Rydberg blockade on a king's graph with vacancies (13 atoms), at detuning Δ = 0

13 atoms sit on a square grid of spacing 1 (dots are empty):
  .  1  .  2  3
  4  5  6  7  8
  .  9 10 11  .
 12  . 13  .  .
A radius of 1.6 blockades 28 pairs. No such pair may be doubly excited. In units of half the Rabi frequency, H = −Σ σˣᵢ − Δk on the allowed configurations, where k counts excited atoms and Δ = 0. Bound the lowest energy E₀.

Bounds, including those on Hψ/ψ, ⟨k⟩ and the cliques' levels, are rounded outwards (lower ones down, upper ones up). Widths come from the printed bounds.

Keeping the blockade only inside the cliques {1,4}, {2,3,7,8}, {5,6,9,10}, {11,13}, {12} enlarges the space, which can only lower the energy. Each clique is then a superatom whose drive grows as √size, with lowest level −√4 = −2, −√2 > −1.415 and −√1 = −1, so E₀ ≥ −2×2 − 2×1.415 − 1 = −7.83.

Off-diagonal elements are ≤ 0, so E₀ ≥ min Hψ/ψ for any ψ > 0 (Barta). The N(k) configurations with k excitations leave at most F(k) atoms free to be excited. Take ψ = 0.6ᵏ. Then Hψ/ψ (last column) is lowest for an excited set that leaves the most free:
k | N | such a set | its free atoms | F | −k/0.6 − 0.6F ≥
0 | 1 | {} | {1…13} | 13 | −7.8
1 | 13 | {12} | {1…8,10,11,13} | 11 | −8.27
2 | 50 | {4,12} | {2,3,6,7,8,10,11,13} | 8 | −8.14
3 | 69 | {4,12,13} | {2,3,6,7,8} | 5 | −8
4 | 33 | {4,6,12,13} | {3,8} | 2 | −7.87
5 | 2 | {3,4,6,12,13} | {} | 0 | −8.34
So this ψ gives E₀ ≥ −8.34. From above, ψ = 0.55ᵏ weights the rows by N×0.3025ᵏ ≈ 1, 3.93, 4.58, 1.91, 0.276, 0.00507. The unrounded weights give ⟨k⟩ ≥ 1.704, so E₀ ≤ −(2/0.55)⟨k⟩ ≤ −6.19.

Now let ψ be any function of k. Barta gives E₀ ≥ −8.08 if every ratio r(k) = ψ(k+1)/ψ(k) has F(k)r(k) ≤ 8.08 − k/r(k−1). Rounding each down:
  r(0) = 8.08/13 → 0.621
  r(1) = (8.08 − 1/0.621)/11 → 0.588
  r(2) = (8.08 − 2/0.588)/8 → 0.584
  r(3) = (8.08 − 3/0.584)/5 → 0.588
  r(4) = (8.08 − 4/0.588)/2 → 0.638
and finally 8.08 − 5/0.638 ≈ 0.24 ≥ 0. This is a tridiagonal eigenproblem with squared off-diagonals (k+1)F(k) = 13, 22, 24, 20, 10. Rayleigh's upper bound replaces F(k) by its mean (k+1)N(k+1)/N(k), giving 13, 2²×50/13 ≈ 15.4, 3²×69/50 ≈ 12.4, 4²×33/69 ≈ 7.65, 5²×2/33 ≈ 1.52.

Or each excited atom brings its own factor:
atoms | neighbours | factor | true occupation ≈
12 | 12: {9} | 0.86 | 0.45
1 | 1: {4,5,6} | 0.63 | 0.15
3 | 3: {2,7,8} | 0.53 | 0.18
4 | 4: {1,5,9} | 0.66 | 0.22
13 | 13: {9,10,11} | 0.77 | 0.27
2 | 2: {3,6,7,8} | 0.53 | 0.12
8 | 8: {2,3,7,11} | 0.53 | 0.12
5 | 5: {1,4,6,9,10} | 0.42 | 0.08
11 | 11: {6,7,8,10,13} | 0.52 | 0.09
7 | 7: {2,3,6,8,10,11} | 0.4 | 0.05
9 | 9: {4,5,6,10,12,13} | 0.51 | 0.03
10 | 10: {5,6,7,9,11,13} | 0.37 | 0.08
6 | 6: {1,2,5,7,9,10,11} | 0.66 | 0.10
Of the 168 configurations, none is worse than the first of these three:
  none excited, all free: −0.63 − 3×0.53 − 2×0.66 − 0.42 − 0.4 − 0.51 − 0.37 − 0.52 − 0.86 − 0.77 ≥ −7.390
  {4,6,8,12,13} excited, none free: −2/0.66 − 1/0.53 − 1/0.86 − 1/0.77 ≥ −7.379
  {3,4,6,12,13} excited, none free: −1/0.53 − 2/0.66 − 1/0.86 − 1/0.77 ≥ −7.379
So E₀ ≥ −7.390, against −8.34 with one factor.

Barta's and Rayleigh's bounds, each optimized separately, with parameters counted after symmetry and widths relative to the 6.4714 that driving provably gains:
  ψ(k), from the two tridiagonal eigenvalues (5 parameters): [−8.0712, −6.2269], 28%
  a factor per excited atom (13 parameters): [−7.3760, −6.4477], 14%
  × a function of k (17 parameters): [−6.9431, −6.4524], 7.6%
  × a factor per free atom (28 parameters, 0.1 s): [−6.5674, −6.4702], 1.5%
  × pair factors at distance 2 in the blockade graph (51 parameters, 0.2 s): [−6.5295, −6.4706], 0.91%
  eigenvector (all 168 configurations): [−6.4715, −6.4714]

Elsewhere ψ(k) gives [−2.90, −2.59] at Δ = −4, [−14.19, −11.43] at Δ = 2 and [−100.50, −100.07] at Δ = 20. For large Δ the ends approach −5Δ − 10/Δ and −5Δ − 1.52/Δ.